Extending a lower bound as orbitals are added: 4 electrons in 6 orbitals of BeO at 2.15 Å

BeO, with its nuclei 2.15 Å apart along z. We keep 4 electrons in 6 localized RHF/cc-pVTZ orbitals, and freeze the other 8. Filled in the mean field: 1 = px(O), 2 = σ(Be–O). Empty: 3 = σ*(Be–O), 4 = pz(Be), 5 = px(Be), 6 = py(Be).

Let a_p and b_p remove an up and a down electron from orbital p, and E_pq = a_p†a_q + b_p†b_q. Then H = Σ h_pq E_pq + ½ Σ (pq|rs) (E_pq E_rs − δ_qr E_ps) is defined by these rounded integrals, with h_pq = h_qp and (pq|rs) = (qp|rs) = (rs|pq). Any others are set to zero. That can drop small repulsion integrals, apart from their mean field, which we add to h. With that and the rounding, this H is only a model of the active space. Energies are in millihartree.
h11 = −1884, h22 = −1369, h33 = −1716, h44 = −989, h55 = −967, h66 = −972, h15 = 82, h23 = 357, h24 = −137, h34 = 24
(11|11) = 758, (11|22) = 328, (11|33) = 628, (11|44) = 248, (11|55) = 230, (11|66) = 226, (22|22) = 355, (22|33) = 353, (22|44) = 341, (22|55) = 330, (22|66) = 330, (33|33) = 641, (33|44) = 274, (33|55) = 255, (33|66) = 255, (44|44) = 373, (44|55) = 330, (44|66) = 330, (55|55) = 363, (55|66) = 325, (66|66) = 363
(12|12) = 11, (13|13) = 33, (14|14) = 5, (15|15) = 13, (23|23) = 105, (24|24) = 64, (25|25) = 58, (26|26) = 58, (34|34) = 14, (35|35) = 18, (36|36) = 18, (45|45) = 20, (46|46) = 20, (56|56) = 19
(11|15) = −73, (11|23) = −183, (11|24) = 53, (11|34) = 37, (22|23) = −6, (22|24) = 30, (22|34) = 11, (33|15) = −53, (33|23) = −175, (33|24) = 46, (33|34) = 35, (44|15) = 8, (44|23) = 34, (44|24) = −4, (44|34) = −6, (55|15) = 13, (55|23) = 46, (55|24) = 7, (66|15) = 10, (66|23) = 46, (66|24) = 7
(12|13) = −15, (12|25) = 9, (12|35) = 7, (12|45) = 4, (13|14) = 2, (13|25) = 3, (13|35) = −4, (14|25) = 5, (14|35) = 2, (14|45) = 3, (15|23) = 30, (15|34) = −3, (16|56) = 2, (23|24) = −19, (23|34) = −16, (24|34) = 23, (25|35) = 31, (26|36) = 31

We have numbered the empty orbitals roughly in order of falling occupation, from a preliminary diagonalization of the whole active space. We begin with orbitals 1 to 4, dropping every term of H that has another, and then bring back the others one at a time. H, E₀, the operators and the sums over orbitals always refer to the orbitals kept so far.

E₀ is the lowest energy of this finite-basis H for 4 electrons with total spin 0. ⟨H⟩ is linear in the moments γ_pq = ⟨E_pq⟩ and Γ(pq|rs) = ⟨E_pq E_rs⟩ − δ_qr γ_ps, the spin-free one- and two-electron reduced density matrices (RDMs). As H is real, we can take the state to be real, with γ_pq = γ_qp and Γ(pq|rs) = Γ(rs|pq) = Γ(qp|sr). Minimizing ⟨H⟩ over all values of the moments that meet a chosen set of necessary conditions is a semidefinite program, and gives a lower bound (the variational 2-RDM method, or bootstrap).

Our operators are the excitations E_pq, the triplet excitations M_pq = √6 b_p†a_q, the singlet pairs S_pq = b_q a_p + b_p a_q, the triplet pairs T_pq = √6 a_q a_p, the hole pairs S† and T†, and c_p = √2 a_p and c†. The square roots only clear fractions. Averaging a state over all directions of its spin leaves γ and Γ unchanged, so we always do so, for trial states too. Then γ and Γ determine the averages of our operators' products. Normal ordering gives
⟨E_pq†E_rs⟩ = δ_pr γ_qs + Γ(qp|rs)
⟨M_pq†M_rs⟩ = 3δ_pr γ_qs − Γ(qp|rs) − 2Γ(qs|rp)
⟨S_pq†S_rs⟩ = Γ(pr|qs) + Γ(ps|qr)
⟨T_pq†T_rs⟩ = Γ(pr|qs) − Γ(ps|qr)

The N-representability conditions that we impose are:
- Sum rules, two for the number of electrons and one for the total spin: Σ γ_pp = 4, Σ_r Γ(pq|rr) = 3γ_pq and Σ_r Γ(pr|rq) = 0.
- Box bounds: 0 ≤ γ_pp ≤ 2, 0 ≤ Γ(pp|qq) ≤ 4, and any other γ is within ±1 and Γ within ±2.
- ⟨A†A⟩ ≥ 0 for each single operator A above.
- The square O†O has ⟨O†O⟩ ≥ 0 for every real combination O of the operators in a chosen basis, so that their moment matrix ⟨A†B⟩ is positive semidefinite. It has a block for each type of operator, and the constant 1 counts as type E. Complete blocks give the P (S, T), Q (S†, T†) and G (E, M) conditions.

This H is small enough to diagonalize, so we do that first. To make a trial state, we take the main kets of the exact lowest state, and optimize and round their amplitudes. This trial state, which we don't normalize, gives an upper bound. In its kets, pq creates the singlet pair a_p†b_q† + a_q†b_p†, and pp creates a_p†b_p†.
ψ = 20|13 22⟩ − 15|14 22⟩ + 14|14 23⟩ + 10|12 33⟩ + 8|13 24⟩ + 4|12 44⟩ − 3|13 44⟩
Its energy is U ≈ −4195.225. The orbitals hold 1.00, 1.59, 0.87 and 0.55 electrons, each rounded separately. By the gap we mean U minus the lower bound, and by a gain or loss a rise or fall of the lower bound. We also solve with complete blocks beforehand, and use that bound and E₀ to judge our progress and decide when to stop.

We start with an empty basis. The bound is then −7395.

At each step we look for single operators or small groups that would rule out the current minimizer, and shortlist them, mainly by cheap estimates that use ψ. We try each candidate by solving again, and keep the one that raises the bound most per operator. Those that we show or work through are picked afterwards: the winner, and a sample that favours large gains and violations. Choices are made before rounding, and ties or very near ties are broken arbitrarily. Gains, losses and computed bounds follow from the rounded gaps, so a very small gain or loss shows as zero. Moments, matrix entries, weights and other diagnostics are each rounded from unrounded values, so they can disagree in the last digits, or show as zero when small. Numbers are computed in floating point unless they are called proved. Proved bounds are rounded outwards, and the windows between them come from the printed numbers. By the minimizer we mean the optimal moments, taken near their analytic centre if they aren't unique.

In tables, O combines the new operators, and perhaps some already in the basis, so that its square has a negative average at the minimizer.

Steps 1 to 6, showing only what we keep:
step | gap | add | O | ⟨O†O⟩ | in ψ | gain
1 | 3200 | S22†, S23† | S22† + 0.9 S23† | −6.4 | 0.40 | 606
2 | 2594 | S24†, S33†, S34†, S44† | S44† − 0.9 S24† + 0.6 S33† − 0.6 S34† | −29 | 1.2 | 1137
3 | 1457 | T24, T34 | T24 + T34 | −4.6 | 0.80 | 441
4 | 1016 | S11† | S11† + S44† | −7.9 | 1.9 | 166
5 | 850 | S12†, S13† | S13† − 0.9 S12† | −5.0 | 0.34 | 274
6 | 576 | S14† | S13† − 0.8 S14† | −4.4 | 2.1 | 132

The dual solution is a certificate: it writes ⟨H⟩ as the bound plus nonnegative terms, such as weighted squares. A term's slack is its value in ψ, so the slacks add up to the gap and show where the bound, or ψ, falls short. In a tight certificate, an operator's square can therefore have a large weight only if the operator nearly annihilates ψ. A certificate's split into squares isn't unique, so squares that we quote in different places can come from different splits.

Step 7. The gap is 444. We try 22 candidates, and show 6.
Slack in each block or other part of the certificate, leaving out any that rounds to zero: box bounds 52, single operators 52, S† 161, T 179.
Terms with most slack, taking at most one from each block: the square of T24 + 0.5 T34 with weight 180 has 179; the square of S24† + 0.7 S34† + 0.66 S22† + 0.45 S23† + … with weight 71 has 83.
The off-diagonal moments that lower the minimizer's energy most, relative to ψ, are Γ(11|23) = 0.29 (−0.49 in ψ; coefficient −366 in ⟨H⟩, counting every term with this moment), Γ(23|33) = 0.51 (−0.19 in ψ; coefficient −350 in ⟨H⟩) and γ24 = 0.85 (0.09 in ψ; coefficient −274 in ⟨H⟩).
Gains from some candidates: E33, E42 and E44 → 31; M23 and M24 → 15; S23 and S33 → 19; S24 and S44 → 11; T23 → 21; T23†, T24† and T34† → 35.
A larger group can help where its members can't. So when progress is slow, we may also add many of a block's operators at once, and repeatedly drop those that the certificate needs least. Of the groups along the way that are small enough for one step (never over 14) and keep over 15% of the gain that the pruning starts with, we take the one that gains most per operator. Blocks that are hardly violated or lack fewer than four operators are left out. A dash means that the operators added gain too little to be worth pruning, or that pruning left no such group.
block | lowest eigenvalue if complete | missing operators | gain from all | group left by pruning | its gain | per operator
E | −4.3 | 17 | 427 | 1, E22, E23, E34, E44 | 234 | 47
M | −4.7 | 16 | 110 | M23, M24, M32, M33, M34 | 76 | 15
S | −2.0 | 10 | 50 | – | – | –
T | −3.9 | 4 | 40 | – | – | –
T† | −3.9 | 6 | 40 | – | – | –
We keep the constant, E22, E23, E34 and E44.

Steps 8 and 9, showing only what we keep:
step | gap | add | O | ⟨O†O⟩ | in ψ | gain
8 | 210.0 | E32 | E34 − 0.9 E32 | −1.6 | 0.73 | 83.0
9 | 127.0 | E43 | E44 + 0.8 E43 | −0.69 | 0.19 | 47.9

Step 10. The gap is 79.1. We try 22 candidates, and show 9.
(a) The minimizer has Γ(24|33) = −0.54 (0.03 in ψ; coefficient 92 in ⟨H⟩), Γ(11|24) = 0.57 (0.09 in ψ; coefficient 106 in ⟨H⟩), γ11 = 1.50, γ33 = 0.55, γ44 = 0.38, Γ(11|11) = 1.03, Γ(11|33) = 0.71, Γ(24|42) = −0.38 and Γ(33|33) = 0. For O = E24 + 0.7 E33 − 0.3 E11,
⟨O†O⟩ = [γ44 + Γ(24|42)] + 0.49[γ33 + Γ(33|33)] + 0.09[γ11 + Γ(11|11)] + 1.4Γ(24|33) − 0.6Γ(11|24) − 0.42Γ(11|33) = 0.00 + 0.27 + 0.23 − 0.76 − 0.34 − 0.30 = −0.90, against 0.27 in ψ.
Adding E11, E24 and E33 gains 33.0, and separately they gain 4.6, 20.8 and 4.6.
(b) The minimizer has Γ(22|33) = 0.56 (1.24 in ψ), Γ(23|32) = −0.17, Γ(23|34) = 0.55, Γ(33|44) = 0.38 and Γ(34|43) = 0.38. For O = T34 − 0.7 T23,
⟨O†O⟩ = [Γ(33|44) − Γ(34|43)] + 0.49[Γ(22|33) − Γ(23|32)] − 1.4[Γ(23|34) − Γ(24|33)] = 0.00 + 0.36 − 1.53 = −1.17, against 0.34 in ψ.
Adding T23 gains 14.2.
(c) The minimizer has Γ(23|42) = 0.34 (0.49 in ψ; coefficient −38 in ⟨H⟩) and γ34 = −0.57. For O = E24 + 0.5 E23,
⟨O†O⟩ = [γ44 + Γ(24|42)] + 0.25[γ33 + Γ(23|32)] + [γ34 + Γ(23|42)] = 0.000 + 0.095 − 0.230 = −0.135, against 0.062 in ψ.
Adding E24 gains 20.8.
Gains from other candidates: E24, E33 and E42 → 47.2; E33 → 4.6; E33 and E42 → 18.2; M11 and M34 → 9.2; M43 and M44 → 10.8; S13 and S14 → 11.0.
We keep E24, which moves an electron from pz(Be) to σ(Be–O).

Step 11. The gap is 58.3. We try 22 candidates, and show 11.
Terms with most slack: the square of E44 + 0.79 E22 + 0.58 E23 − 1.25 + … with weight 193 has 14; the square of S13† − 0.6 S12† + 0.35 S14† with weight 16 has 11.
(a) The minimizer has γ33 = 0.59 (0.87 in ψ) and Γ(14|41) = −0.21 (0.29 in ψ; coefficient 5 in ⟨H⟩). For A = M43, B = M44 and C = M11,
⟨A†A⟩ = 3γ33 − 2Γ(33|44) − Γ(34|43) = 0.42
⟨A†B⟩ = 3γ34 − 3Γ(34|44) = −1.91, ⟨B†B⟩ = 3γ44 − 3Γ(44|44) = 0.81
⟨A†C⟩ = −Γ(11|34) − 2Γ(13|41) = 1.19, ⟨B†C⟩ = −Γ(11|44) − 2Γ(14|41) = 0.11, ⟨C†C⟩ = 3γ11 − 3Γ(11|11) = 1.39
So O = A + 0.8B − 0.4C has ⟨O†O⟩ = −2.9, against 0.82 in ψ.
Adding M11, M43 and M44 gains 12.4.
(b) The minimizer has Γ(22|33) = 0.54 (1.24 in ψ), Γ(22|44) = 0.40 (0.74 in ψ), Γ(22|34) = −1.03 (−0.87 in ψ; coefficient 22 in ⟨H⟩), Γ(23|32) = −0.20, Γ(23|42) = 0.51 and Γ(24|42) = −0.39. For O = T23 + T24,
⟨O†O⟩ = [Γ(22|33) − Γ(23|32)] + [Γ(22|44) − Γ(24|42)] + 2[Γ(22|34) − Γ(23|42)] = 0.74 + 0.79 − 3.08 = −1.55, against 0.16 in ψ.
Adding T23 gains 22.3.
(c) The minimizer has Γ(14|41) = −0.21 (0.29 in ψ; coefficient 5 in ⟨H⟩), Γ(11|44) = 0.31 (0.55 in ψ), Γ(13|41) = −0.30 (−0.19 in ψ; coefficient 4 in ⟨H⟩), Γ(11|33) = 0.76, Γ(11|34) = −0.60 and Γ(13|31) = −0.22. For O = S14 + 0.8 S13,
⟨O†O⟩ = [Γ(11|44) + Γ(14|41)] + 0.64[Γ(11|33) + Γ(13|31)] + 1.6[Γ(11|34) + Γ(13|41)] = 0.10 + 0.35 − 1.44 = −0.99, against 0.16 in ψ.
Adding S13 and S14 gains 8.1.
Gains from other candidates: E11 → 12.2; E11, E33 and E42 → 26.4; E33 → 12.2; E42 → 17.7; M11 and M34 → 6.4; M43 and M44 → 11.8; S22, S23 and S44 → 9.0; T12†, T13† and T14† → 22.3.
We keep T23, which takes a triplet pair from σ(Be–O) and σ*(Be–O). The operator T23 + 1.3 T24 takes an electron from the combination of orbitals φ3 + 1.3φ4 (where φ_p is orbital p), which holds only 0.10 electrons. So its square averages to only 0.22 in ψ, against 1.6 for T23 alone. The new certificate has T23 in the square of T23 + 0.9 T24 − 0.65 T34, with weight 14, and its cross terms with T23 supply −24 of the coefficient −38 of Γ(23|42) in ⟨H⟩.

Step 12. The gap is 36.0. We try 20 candidates, and show 9.
add | O | ⟨O†O⟩ | in ψ | gain
E33 | E43 + 0.9 E34 − 0.7 E33 − 0.4 E22 + 2.1 | −0.25 | 0.58 | 4.2
E42 | E24 + 0.4 E42 − 0.4 E44 | −0.21 | 0.13 | 12.0
M11, M24 | M24 − 0.7 M11 | −0.11 | 0.60 | 0.2
M11, M33, M34 | M34 + 0.7 M33 − 0.4 M11 | −1.7 | 0.51 | 4.0
M12, M14 | M14 − 0.7 M12 | −0.39 | 0.23 | 0.5
M33, M34 | M34 + 0.9 M33 | −1.3 | 0.50 | 3.3
S13, S14 | S13 + S14 | −1.2 | 0.17 | 4.9
S23, S24 | S24 + 0.5 S23 | −0.088 | 0.067 | 1.0
S24, S44 | S24 − 0.8 S44 | −0.30 | 0.13 | 4.4
We keep E42, which moves an electron from σ(Be–O) to pz(Be). The new certificate has E42 in the square of E44 − 0.79 E24 − 0.23 E42 − 1.44 + …, with weight 96, and its cross terms with E42 supply 34 of the coefficient 64 of Γ(24|24) in ⟨H⟩.

With 22 operators added, the gap is 23.95. We stop here to keep the program small. We try removing each operator in turn, but drop none.

The sum-of-squares certificate for the conditions that we chose, rounded to rational numbers and verified in exact arithmetic, proves E₀ ≥ −4219.18.

With the trial state, we have proved −4219.18 ≤ E₀ ≤ −4195.22, a window of 23.96. Our earlier diagonalization gave E₀ ≈ −4195.87, so the lower bound is off by 23.31 and the upper by 0.65.

Now bring back orbital 5, px(Be). That can lower E₀, so the last lower bound need not hold.

As before, we first diagonalize H, solve with complete blocks, and make a trial state:
ψ = 50|13 22⟩ − 37|14 22⟩ + 34|14 23⟩ + 24|12 33⟩ + 19|13 24⟩ + 10|12 44⟩ − 6|13 44⟩ − 4|13 55⟩ + 2|12 55⟩ + 2|14 33⟩ + 2|22 45⟩ − 2|33 45⟩
Its energy is U ≈ −4198.258. The orbitals hold 1.00, 1.60, 0.86, 0.53 and 0.01 electrons.

With the basis that we have, the bound is −7093.

No operator in the basis acts on the new orbital yet. So for as long as box bounds account for over 30% of the gap, we try whole classes of operators that do, and keep the class that gains most per operator if it closes at least a fifth of the gap. The gap is 2895.
Slack by part: box bounds 2630, single operators 96, E 28, S† 127, T 14.
Terms with most slack: 320(2 + Γ(23|55)) has 639; 97(2 − Γ(11|15)) has 195.
Off the diagonal, the energy is lowered most by Γ(11|23) = 2 (−0.47 in ψ; coefficient −366 in ⟨H⟩), Γ(11|15) = 2 (0.00 in ψ; coefficient −146 in ⟨H⟩), Γ(23|33) = 0.55 (−0.17 in ψ; coefficient −350 in ⟨H⟩) and Γ(15|33) = 2 (0.00 in ψ; coefficient −106 in ⟨H⟩).
add | gain
E15, E25, E35, E45 | 554
E15, E25, E35, E45, E51, E52, E53, E54, E55 | 2464
E51, E52, E53, E54 | 556
M15, M25, M35, M45 | 150
M15, M25, M35, M45, M51, M52, M53, M54, M55 | 634
M51, M52, M53, M54 | 151
S15, S25, S35, S45, S55 | 207
S15†, S25†, S35†, S45†, S55† | 1027
T15, T25, T35, T45 | 296
T15†, T25†, T35†, T45† | 253
We keep E15, E25, E35, E45, E51, E52, E53, E54 and E55.

The gap is 431.
Slack by part: box bounds 377, single operators 1, E 41, S† 8, T 4.
Terms with most slack: 44(2 − Γ(11|15)) has 89; 18(2 + Γ(12|52)) has 36; 14(2 + Γ(12|53)) has 28.
Off the diagonal, the energy is lowered most by Γ(11|15) = 2 (0.00 in ψ; coefficient −146 in ⟨H⟩), Γ(11|23) = −0.18 (−0.47 in ψ; coefficient −366 in ⟨H⟩) and Γ(12|25) = −2 (0.01 in ψ; coefficient 18 in ⟨H⟩).
add | gain
M15, M25, M35, M45 | 0
M15, M25, M35, M45, M51, M52, M53, M54, M55 | 3
M51, M52, M53, M54 | 0
S15, S25, S35, S45, S55 | 1
S15†, S25†, S35†, S45†, S55† | 301
T15, T25, T35, T45 | 0
T15†, T25†, T35†, T45† | 0
We keep S15†, S25†, S35†, S45† and S55†.

Step 1. The gap is 129.8. We try 22 candidates, and show 9.
(a) The minimizer has Γ(14|53) = −2 (0.00 in ψ; coefficient 4 in ⟨H⟩), Γ(13|54) = 1.15 (0.00 in ψ; coefficient 0 in ⟨H⟩), Γ(11|55) = 0.29, Γ(15|51) = 0.29, Γ(33|44) = 0.30 and Γ(34|43) = 0.22. For O = T15 − T34,
⟨O†O⟩ = [Γ(11|55) − Γ(15|51)] + [Γ(33|44) − Γ(34|43)] − 2[Γ(13|54) − Γ(14|53)] = 0.00 + 0.08 − 6.30 = −6.22, against 0.13 in ψ.
Adding T15 gains 23.5.
(b) The minimizer has γ33 = 1.06, γ55 = 0.29, Γ(11|33) = 0.86, Γ(13|31) = −0.25, Γ(44|55) = 0.05 and Γ(45|54) = −0.05. For O = M45 − 0.9 M13,
⟨O†O⟩ = [3γ55 − 2Γ(44|55) − Γ(45|54)] + 0.81[3γ33 − 2Γ(11|33) − Γ(13|31)] + 1.8[Γ(13|54) + 2Γ(14|53)] = 0.82 + 1.39 − 5.13 = −2.92, against 0.69 in ψ.
Adding M13 and M45 gains 5.6.
(c) The minimizer has Γ(11|15) = 0.78 (0.00 in ψ; coefficient −146 in ⟨H⟩), γ15 = 0.45 (−0.01 in ψ; coefficient 164 in ⟨H⟩), γ11 = 0.91 and Γ(11|11) = 0. For O = E15 − 0.9 E11,
⟨O†O⟩ = [γ55 + Γ(15|51)] + 0.81[γ11 + Γ(11|11)] − 1.8[γ15 + Γ(11|15)] = 0.58 + 0.74 − 2.21 = −0.89, against 0.84 in ψ.
Adding E11 gains 32.5.
Gains from other candidates: E12 → 22.8; E14 → 14.9; E21 → 21.3; M21 and M54 → 4.9; S11 and S15 → 14.2; T15† and T23† → 11.6.
We keep E11, which counts the electrons in px(O). To see why E11 and E22 go together, note that E11|13 22⟩ = 0.5 E22|13 22⟩. So this ket of ψ is annihilated by E11 − 0.5 E22. Its square averages to 0.10 in ψ, against 1.0 for E11 alone. The new certificate has E11 in the square of E55 − 0.61 E11 + 0.6 E22 + 0.53 E15 + …, with weight 66.

Step 2. The gap is 97.3. We try 22 candidates, and show 8.
Terms with most slack: 8.0(2 + Γ(12|53)) has 16; the square of S25† + 0.59 S12† + 0.52 S13† + 0.45 S45† + … with weight 14 has 16.
Off the diagonal, the energy is lowered most by Γ(11|23) = −0.27 (−0.47 in ψ; coefficient −366 in ⟨H⟩), Γ(11|15) = 0.22 (0.00 in ψ; coefficient −146 in ⟨H⟩) and Γ(12|53) = −2 (0.00 in ψ; coefficient 14 in ⟨H⟩).
add | O | ⟨O†O⟩ | in ψ | gain
E12 | E35 + 0.8 E12 | −2.5 | 0.81 | 21.1
E14 | E35 + 0.9 E14 | −3.2 | 0.68 | 13.1
E21 | E21 + E53 | −2.5 | 1.5 | 19.9
M12, M13, M45 | M45 − 0.7 M12 − 0.7 M13 | −6.2 | 0.25 | 11.2
M13, M25, M45 | M13 − 0.8 M25 − 0.8 M45 | −5.8 | 0.85 | 17.1
T15 | T15 − T34 | −7.0 | 0.13 | 24.7
T15†, T23† | T23† + 0.8 T15† | −4.5 | 2.2 | 11.6
T15†, T23†, T34† | T15† + T23† − 0.6 T34† | −9.2 | 3.1 | 17.7
We keep T15, which takes a triplet pair from px(O) and px(Be). Since T15 takes an electron from the nearly empty px(Be), it nearly annihilates ψ, and its square averages to only 0.0094 there. The new certificate has T15 in the square of T15 + 0.14 T23 − 0.07 T34 − 0.04 T24, with weight 14, and its cross terms with T15 supply 4.0 of the coefficient 14 of Γ(12|53) in ⟨H⟩.

Steps 3 to 10, showing only what we keep:
step | gap | add | O | ⟨O†O⟩ | in ψ | gain
3 | 72.6 | E14 | E14 + 0.9 E25 + 0.6 E52 + 0.6 E53 | −1.3 | 1.3 | 8.4
4 | 64.2 | E12 | E12 + E53 + 0.9 E25 + 0.7 E52 | −0.75 | 2.2 | 9.6
5 | 54.6 | E13 | E13 + E14 + 0.8 E25 | −0.93 | 0.18 | 5.8
6 | 48.8 | E31 | E35 − 0.9 E45 − 0.5 E31 | −0.21 | 0.29 | 4.2
7 | 44.6 | E21 | E35 + 0.7 E21 − 0.5 E31 | −0.52 | 0.10 | 3.2
8 | 41.4 | S22, S23, S44, S55 | S55 + 0.7 S44 + 0.6 S23 + 0.5 S22 | −1.1 | 0.09 | 10.5
9 | 30.9 | S24 | S44 − 0.6 S24 | −0.078 | 0.039 | 2.3
10 | 28.62 | S33, S34 | S34 + 0.8 S24 + 0.5 S33 | −0.34 | 0.002 | 4.59

With 28 operators added, the gap is 24.03. We stop here to keep the program small. We try removing each operator in turn, and drop S45†, which adds little. The gap is then 24.33.

The sum-of-squares certificate for the conditions that we chose, rounded to rational numbers and verified in exact arithmetic, proves E₀ ≥ −4222.59.

With the trial state, we have proved −4222.59 ≤ E₀ ≤ −4198.25, a window of 24.34. Our earlier diagonalization gave E₀ ≈ −4199.31, so the lower bound is off by 23.28 and the upper by 1.06.

Now bring back orbital 6, py(Be).

As before, we first diagonalize H, solve with complete blocks, and make a trial state:
ψ = 50|13 22⟩ − 36|14 22⟩ + 32|14 23⟩ + 23|12 33⟩ + 18|13 24⟩ + 9|12 44⟩ − 6|13 44⟩ − 4|13 55⟩ − 4|13 66⟩ + 2|12 55⟩ + 2|12 66⟩ + 2|14 33⟩ + 2|22 45⟩ − 2|33 45⟩
Its energy is U ≈ −4199.917. The orbitals hold 1.00, 1.62, 0.86, 0.51, 0.01 and 0.01 electrons, each rounded separately.

With the basis that we have, the bound is −5127.

The gap is 927.
Off the diagonal, the energy is lowered most by Γ(11|23) = 0.49 (−0.46 in ψ; coefficient −366 in ⟨H⟩), Γ(23|33) = 0.46 (−0.18 in ψ; coefficient −350 in ⟨H⟩) and Γ(23|66) = −1.44 (0.00 in ψ; coefficient 92 in ⟨H⟩).
add | gain
E16, E26, E36, E46, E56 | 15
E16, E26, E36, E46, E56, E61, E62, E63, E64, E65, E66 | 886
E61, E62, E63, E64, E65 | 1
M16, M26, M36, M46, M56 | 114
M16, M26, M36, M46, M56, M61, M62, M63, M64, M65, M66 | 368
M61, M62, M63, M64, M65 | 10
S16, S26, S36, S46, S56, S66 | 477
S16†, S26†, S36†, S46†, S56†, S66† | 314
T16, T26, T36, T46, T56 | 75
T16†, T26†, T36†, T46†, T56† | 0
We keep E16, E26, E36, E46, E56, E61, E62, E63, E64, E65 and E66.

Step 1. The gap is 40.8. We try 13 candidates, and show 6.
Slack by part: box bounds 0.1, single operators 0.4, E 36.1, S 1.1, S† 2.5, T 0.6.
Terms with most slack: the square of E26 + 0.5 E36 + 0.31 E62 − 0.18 E64 + … with weight 80 has 11.
(a) The minimizer has Γ(15|43) = −0.14 (0.00 in ψ; coefficient −6 in ⟨H⟩), Γ(11|44) = 0.33 (0.51 in ψ), Γ(13|45) = 0.08 (0.00 in ψ; coefficient 0 in ⟨H⟩), Γ(14|41) = 0.23, Γ(33|55) = 0.02 and Γ(35|53) = −0.02. For O = T35 − 0.9 T14,
⟨O†O⟩ = [Γ(33|55) − Γ(35|53)] + 0.81[Γ(11|44) − Γ(14|41)] − 1.8[Γ(13|45) − Γ(15|43)] = 0.04 + 0.08 − 0.40 = −0.28, against 0.18 in ψ.
Adding T14 and T35 gains 0.5, though neither helps alone.
(b) The minimizer has Γ(36|46) = 0.19 (−0.02 in ψ; coefficient 0 in ⟨H⟩) and Γ(46|46) = −0.15 (0.01 in ψ; coefficient 20 in ⟨H⟩). For A = M36, B = M46 and C = M64,
⟨A†A⟩ = 3γ66 − 2Γ(33|66) − Γ(36|63) = 0.13
⟨A†B⟩ = −2Γ(34|66) − Γ(36|64) = 0.21, ⟨B†B⟩ = 3γ66 − 2Γ(44|66) − Γ(46|64) = 0.21
⟨A†C⟩ = −3Γ(36|46) = −0.56, ⟨B†C⟩ = −3Γ(46|46) = 0.45, ⟨C†C⟩ = 3γ44 − 2Γ(44|66) − Γ(46|64) = 1.07
So O = A − 0.8B + 0.6C has ⟨O†O⟩ = −0.79, against 0.67 in ψ.
Adding M36, M46 and M64 gains 1.5.
(c) The minimizer has Γ(36|36) = −0.27 (0.02 in ψ; coefficient 18 in ⟨H⟩), Γ(26|26) = −0.43 (−0.07 in ψ; coefficient 58 in ⟨H⟩), Γ(22|22) = 1.16, Γ(23|23) = −0.07, Γ(33|33) = 0.22 and Γ(66|66) = 0. For O = S66 + 0.6 S33 + 0.3 S22,
⟨O†O⟩ = 2Γ(66|66) + 0.72Γ(33|33) + 0.18Γ(22|22) + 2.4Γ(36|36) + 1.2Γ(26|26) + 0.72Γ(23|23) = 0.00 + 0.16 + 0.21 − 0.65 − 0.52 − 0.05 = −0.85, against 0.31 in ψ.
Adding S66 gains 12.7.
Gains from other candidates: M26 and M62 → 0.6; S45† → 0.2; S66† → 1.7.
We keep S66, which takes a singlet pair from py(Be). Since S66 takes an electron from the nearly empty py(Be), it nearly annihilates ψ, and its square averages to only 0.013 there. The new certificate has S66 in the square of S66 + 0.65 S55 + 0.39 S22 + 0.34 S23 + …, with weight 20, and its cross terms with S66 supply 30 of the coefficient 58 of Γ(26|26) in ⟨H⟩.

Step 2. The gap is 28.05. We try 29 candidates, and show 4.
Slack by part: single operators 0.3, E 22.6, S 1.9, S† 2.5, T 0.8.
Terms with most slack: the square of E55 + E66 + 0.85 E44 − 1.17 + … with weight 171 has 10.
Gains from some candidates: M15 and M23 → 0.07; M33, M34 and M66 → 0.43; S11 → 0.64; S15 → 0.48.
We again try pruning whole blocks.
block | lowest eigenvalue if complete | missing operators | gain from all | group left by pruning | its gain | per operator
M | −0.36 | 36 | 9.16 | M26, M32, M33, M34, M36 | 1.40 | 0.28
S | −0.34 | 13 | 11.31 | S25, S26, S35, S36 | 5.36 | 1.34
S† | −0.060 | 7 | 0.42 | – | – | –
T | −0.18 | 11 | 2.00 | T12, T13, T14, T25, T35 | 1.17 | 0.23
We keep S25, S26, S35 and S36.

Steps 3 to 6, showing only what we keep:
step | gap | add | O | ⟨O†O⟩ | in ψ | gain
3 | 22.69 | S11 | S55 + 0.6 S11 + 0.3 S34 | −0.22 | 0.033 | 1.17
4 | 21.52 | S15 | S15 − 0.7 S33 + 0.7 S66 − 0.6 S11 | −0.31 | 0.15 | 0.94
5 | 20.58 | S12, S14, S45 | S35 + 0.8 S45 + 0.4 S12 + 0.4 S14 | −0.41 | 0.15 | 2.27
6 | 18.31 | S46 | S46 + 0.9 S36 | −0.10 | 0.002 | 0.72

With 22 operators added, the gap is 17.59. We stop here, and accept this gap against the 10.44 that complete blocks would leave. We try removing each operator in turn, and drop 16 that add little. We keep these, with a gap of 18.60:
Block E: all but E16, E33, E41, E46, E56, E61, E63, E64 and E65
Block S: all but S13, S16 and S56
Block S†: S11†, S22†, S23†, S33†, S34†, S44†
Block T: T23, T24, T34

The sum-of-squares certificate for the conditions that we chose, rounded to rational numbers and verified in exact arithmetic, proves E₀ ≥ −4218.52. These are some of its main squares:
weight | operator | slack
202 | E44 + 0.97 E66 + 0.91 E55 − 1.57 + … | 5.4
43 | S24 + 0.59 S34 + 0.39 S33 + 0.39 S23 + … | 1.1
28 | E14 + 0.74 E13 + 0.24 E12 − 0.15 E54 + … | 3.3
13 | S34 − 0.96 S23 − 0.34 S22 − 0.19 S33 + … | 1.1
4.6 | T34 − T23 − 0.98 T24 | 0.1
Note that E14|14 22⟩ = E13|13 22⟩. These kets have amplitudes −36 and 50 in ψ, so they cancel in E14 + 0.72 E13. Its square averages to 0.17 in ψ, against 0.80 for E14 alone.

With the trial state, we have proved −4218.52 ≤ E₀ ≤ −4199.91, a window of 18.61. Our earlier diagonalization gave E₀ ≈ −4201.09, so the lower bound is off by 17.43 and the upper by 1.18.

Here is a summary, with the gaps that complete blocks would leave, alone and with the T1 and T2 conditions (⟨O†O + OO†⟩ ≥ 0 for every cubic O):
orbitals | operators kept | gap | with P, Q and G | with T1 and T2 too
4 | 22 | 23.95 | 6.21 | 0.646
5 | 49 | 24.33 | 10.10 | 1.440
6 | 55 | 18.60 | 10.44 | 1.573